Closed-walk bounds for the Γ-matrix Kitaev model on a 6/13-depleted triangular lattice, K = (1, 3, 2, 3)

Spins 3/2, each with five anticommuting Hermitian matrices Γ that square to 1, sit on an infinite triangular lattice with 6/13 of its sites removed. Its 2D cell has seven sites (A1 to A3, B1 to B3, C), and C(0,−1) is C shifted by (0,−1) cells. Each cell's twelve bonds form four symmetry classes:
class 1, K₁ = 1: A1–B1, A2–B3, A3–B2 (making dimers)
class 2, K₂ = 3: A1–B2, A2–B1, A3–B3 (making dimers)
class 3, K₃ = 2: A1–A2, A1–A3, A2–A3 (making triangles)
class 4, K₄ = 3: B1–C(0,−1), B2–C(−1,0), B3–C (making three-arm stars)
A site uses a different Γ for each of its bonds in H = Σ K ΓᵢΓⱼ. Bound the ground-state energy per site, e, without assuming a flux sector.

Bounds are rounded outwards (lower ones down, upper ones up), and any percentage after “over” down. Gaps come from the printed bounds.

Kitaev's mapping turns H into free Majorana fermions with conserved bond signs uᵢⱼ = −uⱼᵢ = ±1. For the best signs, e = −⟨|ε|⟩/2, averaged over the eigenvalues ε of Mᵢⱼ = iKuᵢⱼ. Row sums show |ε| ≤ 9. The moments μₙ = ⟨εⁿ⟩ count closed walks, and odd loops cancel against their reverses. Let w₁, w₂ be the mean product of iu around these loops, from −1 (π flux) to 1:
w₁: A1–A3–A2–B1, three squares a cell
w₂: A1–B1–A2–B3–A3–B2, one hexagon a cell
With ΣK² = 18 at A1, 19 at B1 and 27 at C,
  μ₂ = 138/7
  μ₄ = 642 + (288/7)w₁
  μ₆ = 168702/7 + (22032/7)w₁ + (324/7)w₂
  μ₈ = 6753774/7 + (1302912/7)w₁ + (29808/7)w₂ + (13824/7)v
where −1 ≤ v ≤ 1 averages the three further loops a cell that 8 steps can trace.

Cauchy–Schwarz gives e ≥ −√μ₂/2 ≥ −2.2201. An even polynomial that touches t = |ε| from above at 3 and 6 uses more:
  32076 + 6075t² − 108t⁴ + t⁶ − 26244t = (t − 3)²(t − 6)²(99 + 18t + t²) ≥ 0.
Averaging gives 26244⟨|ε|⟩ ≤ 746232/7 − 1296w₁ + (324/7)w₂, which is at most 755628/7, at w₁ = −1 and w₂ = 1. So e ≥ −62969/30618 > −2.0567.

For a trial sector, take u = 1 along each bond as listed, but −1 on A1–A3, B3–C and A1(0,1)–A3(0,1), repeated by (1,0) and (1,−2). Then w₁ = −1 and w₂ = 1, and this sector has μ₄ = 4206/7 and μ₆ = 146994/7. Hölder's inequality gives e ≤ −√(μ₂³/μ₄)/2 ≤ −1.7854, and polynomials under |ε| of degree 8, 12, 16 and 60 give −1.9271, −1.9618, −1.9799 and −2.0033. An uncertified band sum is −2.0037.

Any even polynomial above |ε| on [0, 9] bounds e from below once every loop is given its worst flux. A linear program picks one of each degree, and Sturm's theorem checks it. The last two columns describe the uncertified optimum, and like the gap they use the loop relations.
degree | loop types | e ≥ | with loop relations | relative gap to −2.0033 | touches at t | w₁, w₂
2 | 0 | −2.2201 | −2.2201 | 11% | 4.4 | –
4 | 1 | −2.1486 | −2.1486 | 7.3% | 4.0, 9.0 | −1
6 | 2 | −2.0540 | −2.0540 | 2.5% | 2.6, 6.0 | −1, 1
8 | 3 | −2.0468 | −2.0455 | 2.1% | 2.5, 5.9, 9.0 | −1, 1
10 | 3 | −2.0187 | −2.0182 | 0.74% | 1.6, 4.4, 6.3 | −1, 1
12 | 5 | −2.0187 | −2.0162 | 0.64% | 1.6, 4.3, 6.3, 9.0 | −1, 1
14 | 24 | −2.0137 | −2.0109 | 0.38% | 1.4, 3.9, 5.3, 6.4 | −1, 1
16 | 102 | −2.0137 | −2.0102 | 0.34% | 1.3, 3.8, 5.1, 6.4, 9.0 | −1, 1
18 | 225 | −2.0137 | −2.0077 | 0.22% | 1.2, 3.1, 4.5, 6.0, 6.5 | −1, 1
The 10128 loop relations at degree 18 are among the linear inequalities that follow when two loops' signs fix that of a third.

The best lower bound is the table's entry for degree 18 with loop relations, from a separate polynomial that isn't printed. So −2.0077 ≤ e ≤ −2.0033. At degree 18 with the loop relations, w₁ ≥ −0.81 would force e ≥ −2.0029, so over 90% of those squares have π flux; and w₂ ≤ 0.55 would force e ≥ −2.0031, so over 77% of those hexagons have zero flux.